Charge transfer with three strictly correlated electrons on 5 sites of a body-centred cubic lattice

A finite lattice model has three electrons, at most one per site. With coordinates in units of 1/√3, the sites are A (1,1,0), B (0,2,1), C (2,2,1), D (1,1,2), E (2,0,3). The Coulomb pair energy 120/r is rounded to w = 120, 104, 73, 63, 60 at squared distances r² = 1, 4/3, 8/3, 11/3, 4. For 0 ≤ x ≤ 0.8 the mean occupations are ρ = A 0.4, B 1 − x, C 0.2 + x, D 0.5, E 0.9. A plan is a mixture of configurations (lists of occupied sites) with these means, and V(x) is the least mean repulsion of any plan.

The pair energies are
    B   C   D   E
A 120 120 104  63
B     104 120  60
C         120  73
D             120

Lower bounds. For a potential u on the sites, let c be the least of repulsion minus summed u over the 10 configurations. Averaging over a plan gives V(x) ≥ c + Σ u_i ρ_i(x), a line of slope u_C − u_B. Each u below is optimal at the stated x, and a configuration that attains c is in brackets.
1. At x = 0, u = (44, 57, 38, 101, 0) has c = 344 − 202 = 142 (ABD) and Σuρ = 132.7 − 19x, so V ≥ 274.7 − 19x.
2. At x = 0.8, u = (31, 12, 57, 88, 0) has c = 344 − 176 = 168 (ACD) and Σuρ = 79.8 + 45x, so V ≥ 247.8 + 45x.
3. Lines 1 and 2 cross at x ≈ 0.42, where u = (31, 31, 57, 107, 0) has c = 344 − 195 = 149 (ACD) and Σuρ = 108.3 + 26x, so V ≥ 257.3 + 26x.
4. Lines 1 and 3 cross at x ≈ 0.39, where u = (44, 57, 44, 107, 0) has c = 344 − 208 = 136 (ABD) and Σuρ = 136.9 − 13x, so V ≥ 272.9 − 13x.

Upper bounds. At both ends, and wherever the highest line changes, a plan attains it:
x = 0: 0.4 BDE + 0.3 ABE + 0.2 BCE + 0.1 ABD costs 0.4·300 + 0.3·243 + 0.2·237 + 0.1·344 = 274.7.
Lines 1 and 4, x = 1.8/6 = 0.3: 0.5 BCE + 0.3 ADE + 0.1 ABD + 0.1 BDE costs 0.5·237 + 0.3·287 + 0.1·344 + 0.1·300 = 269.
Lines 4 and 3, x = 15.6/39 = 0.4: 0.5 BCE + 0.4 ADE + 0.1 BCD costs 0.5·237 + 0.4·287 + 0.1·344 = 267.7.
Lines 3 and 2, x = 9.5/19 = 0.5: 0.5 BCE + 0.3 ADE + 0.1 ACD + 0.1 CDE costs 0.5·237 + 0.3·287 + 0.1·344 + 0.1·313 = 270.3.
x = 0.8: 0.4 CDE + 0.3 ACE + 0.2 BCE + 0.1 ACD costs 0.4·313 + 0.3·256 + 0.2·237 + 0.1·344 = 283.8.
Mixing neighbouring plans attains it in between, so V is exact throughout. Its greatest sag below its end-to-end chord is 11.55, and relative to that the largest gap was 13% with 2 lines and 4.5% with 3.

At a kink two potentials are optimal, so their difference stops a combination of counts n from fluctuating:
x | slope | in every optimal plan
0.3 | −19 → −13 | n(CD) = 1
0.4 | −13 → 26 | n(C) − n(A) − 2n(B) = −1, and also n(AB) = 1
0.5 | 26 → 45 | n(BD) = 1
For any bias b between −13 and 26, V(x) − bx is least at x = 0.4.